Quantum Max Cut on a tree with 8 vertices

On 8 qubits, hᵢⱼ = (1 − SWAPᵢⱼ)/2 projects on a singlet. Bound the top eigenvalue λ of Σ hᵢⱼ over the 7 edges 1–2, 2–3, 3–4, 4–5, 4–7, 6–7, 7–8.

Bounds are rounded outwards (lower ones down, upper ones up). Percentages come from the printed bounds, and the share of λ that the matching achieves is rounded down.

Any state's score bounds λ from below. A maximum cut, {1,3,5,7} | {2,4,6,8}, takes every edge, and scores 7/2 as a product state. Singlets on the matching 2–3, 4–5, 7–8 leave 1/4 on the other edges, and score 3 + 4/4 = 4.

From above, a star of d edges has Σh ≤ (d+1)/2, so the positive parts of 2⟨h⟩ − 1 form a fractional matching. Its dual, yᵢ + yⱼ ≥ 1 with y = 1 on {2,4,7} (0 elsewhere), gives λ ≤ (7 + 3)/2 = 5.

Squares of Hermitian operators are nonnegative, and expand by h² = h and {hᵢⱼ, hᵢₖ} = (hᵢⱼ + hᵢₖ − hⱼₖ)/2.
  (3 − 2(h₁₂ + h₂₃))² = 9 − 6(h₁₂ + h₂₃) − 2h₁₃, weight 42
  (2 − (h₃₄ + h₄₅ + h₄₇))² = 4 − 2(h₃₄ + h₄₅ + h₄₇) − 0.5(h₃₅ + h₃₇ + h₅₇), weight 6
  (5 − 3(h₃₄ + h₄₅) − h₄₇)² = 25 − 15(h₃₄ + h₄₅) − 6h₄₇ − 4.5h₃₅ − 1.5(h₃₇ + h₅₇), weight 16
  (7 − 2h₄₇ − 4(h₆₇ + h₇₈))² = 49 − 16h₄₇ − 28(h₆₇ + h₇₈) − 4(h₄₆ + h₄₈) − 8h₆₈, weight 9
The weighted sum is ≥ 0, with constant 42×9 + 6×4 + 16×25 + 9×49 = 1243. Dropping non-edges, each coefficient of −h should reach 252:
  1–2: 42×6 = 252
  2–3: 42×6 = 252
  3–4: 6×2 + 16×15 = 252
  4–5: 6×2 + 16×15 = 252
  4–7: 6×2 + 16×6 + 9×16 = 252
  6–7, 7–8: 9×28 = 252
So λ ≤ 1243/252 < 4.9326.

Diagonalization certifies 4.83727 ≤ λ ≤ 4.83728. Measured from the lower end, the stars are 3.4% off and these squares 2.0%. At level k of a hierarchy, a semidefinite program finds the best sum of squares of degree-k polynomials in Paulis or swaps:
  Pauli level 1 (22 moments): λ ≤ 7.0001, 45% off
  swap level 1 (157 moments): λ ≤ 4.8425, 0.11% off
  Pauli level 2 (157 moments): λ ≤ 4.83771, 0.0091% off
  swap level 1 plus products of two edges (212 moments, 0.1 s): λ ≤ 4.83728, <0.001% off

Uncertified ⟨h⟩ at swap level 1 (in brackets, the top eigenstate), for one edge of each symmetry class: 0.84 (0.85) on 1–2, 0.63 (0.62) on 2–3, 0.64 (0.64) on 3–4, 0.78 (0.78) on 4–5, 0.50 (0.50) on 4–7, 0.73 (0.73) on 6–7.

Total spin 4 scores 0. For each lower total spin S, the top eigenvalue, and its bound from swap level 1 with ⟨hS²⟩ = S(S+1)⟨h⟩ imposed:
  S = 3, irrep [7,1], dimension 8 − 1 = 7: x/2 ≈ 2.321, where x⁴ − 9x³ + 25x² − 23x + 4 = 0; bound 2.321
  S = 2, irrep [6,2], dimension 28 − 8 = 20: 3.857; bound 3.915
  S = 1, irrep [5,3], dimension 56 − 28 = 28: 4.748; bound 4.769
  S = 0, irrep [4,4], dimension 70 − 56 = 14: 4.837; bound 4.840
Only S = 0 has a bound reaching λ.

By the printed squares alone, the matching achieves 4/4.9326 ≥ 81.0% of λ.